Model of an ion on its second red and first blue sidebands: second level of a sector

A doublet (σz = ±1, σ₊ = σ₋† = |↑⟩⟨↓|) couples to an untruncated oscillator a. In units of a's quantum,
H = a†a + 0.1σz + 0.1(a²σ₊ + a†²σ₋) + 0.6(a†σ₊ + aσ₋).
Enclose the second-lowest eigenvalue E among the states that H connects to |0,↓⟩ (no quanta).

Bounds are rounded outwards (lower ones down, upper ones up). Gaps and percentage errors come from the printed numbers.

a²σ₊ annihilates |0,↓⟩, and a†σ₊ and a†²σ₋ alternately generate |0,↓⟩, |1,↑⟩, |3,↓⟩, |4,↑⟩, |6,↓⟩, …. In this chain d(n) = ⟨n|H|n⟩ and β(n) = ⟨n−1|H|n⟩², counting sites from 0.
|3j,↓⟩: d(2j) = 3j − 0.1, β(2j) = 0.01(3j)(3j−1).
|3j+1,↑⟩: d(2j+1) = (3j+1) + 0.1 = 3j + 1.1, β(2j+1) = 0.36(3j+1).
Thus d = −0.1, 1.1, 2.9, 4.1, 5.9, 7.1, 8.9, 10.1, … and β = 0, 0.36, 0.06, 1.44, 0.3, 2.52, 0.72, 3.6, ….

For any weight q > 0, a link can lower the energy by at most qψ(n)² + (β/q)ψ(n−1)², by a completed square. So H ≥ diag R, with R(n) = d(n) − q(n) − β(n+1)/q(n+1) and q(0) = 0. For the tail, q(2j) = 0.625(3j) and q(2j+1) = 0.625(3j+1) give
R(2j) = 3j − 0.1 − 0.625(3j) − 0.576 = 1.125j − 0.676,
R(2j+1) = 3j + 1.1 − 0.625(3j+1) − 0.016(3j+2) = 1.077j + 0.443.
Beyond site 4, R(n) ≥ R(5) = 2.597 ≥ x = 1.299, so there the pivots of H − x, eliminated inwards by p(n) = d(n) − x − β(n+1)/p(n+1), are at least q(n). From q(5) = 4.375, rounding down:
p(4): 4.601 − 2.52/4.375 → 4.025
p(3): 2.801 − 0.3/4.025 → 2.726
p(2): 1.601 − 1.44/2.726 → 1.072
p(1): −0.199 − 0.06/1.072 → −0.255
p(0): −1.399 + 0.36/0.255 → 0.012
With one negative pivot, Sylvester's law of inertia allows at most one level below x, so E ≥ 1.299.

Cutting the chain after site 4 can only raise each level (Ritz). At x = 1.302, rounding up:
p(4): 4.598 → 4.598
p(3): 2.798 − 0.3/4.598 → 2.733
p(2): 1.598 − 1.44/2.733 → 1.072
p(1): −0.202 − 0.06/1.072 → −0.257
p(0): −1.402 + 0.36/0.257 → −0.001
Two are negative, so E < 1.302.

Likewise, with more digits and enough sites to converge, for levels 1 to 3:
level | uncoupled | lower | upper
1 | −0.1 | −0.3516 | −0.3515
2 | 1.1 | 1.3009 | 1.3010
3 | 2.9 | 2.1777 | 2.1778
Levels 2 and 3 stay at least 0.876 apart.

Levels 1 to 3 have the mean spacing D ≈ 1.26. Each row is a separate certificate, whose pivots keep more digits than the worked ones.
last site kept | lower (pivots) | upper (chain cut there) | gap/D | time
1 | 0.44 (tail) | 1.35 | 0.72 | 3 ms
2 | 1.298 | 1.317 | 0.015 | 3 ms
3 | 1.30088 | 1.30152 | 5.1e-4 | 4 ms
4 | 1.300926 | 1.301002 | 6.0e-5 | 4 ms
5 | 1.3009454 | 1.3009469 | 1.2e-6 | 3 ms
6 | 1.300945733 | 1.300945819 | 6.8e-8 | 3 ms
(tail): set by the least R further out.

The uncertified eigenvector's largest weights are 80.3% on |1,↑⟩, 14.7% on |0,↓⟩ and 4.2% on |3,↓⟩, with ⟨a†a⟩ ≈ 0.962 and ⟨σz⟩ ≈ 0.621. Second-order perturbation theory about site 1 gives 1.1 + 0.36/1.2 − 0.06/1.8 ≈ 1.367, which is too high by 5.2% of D.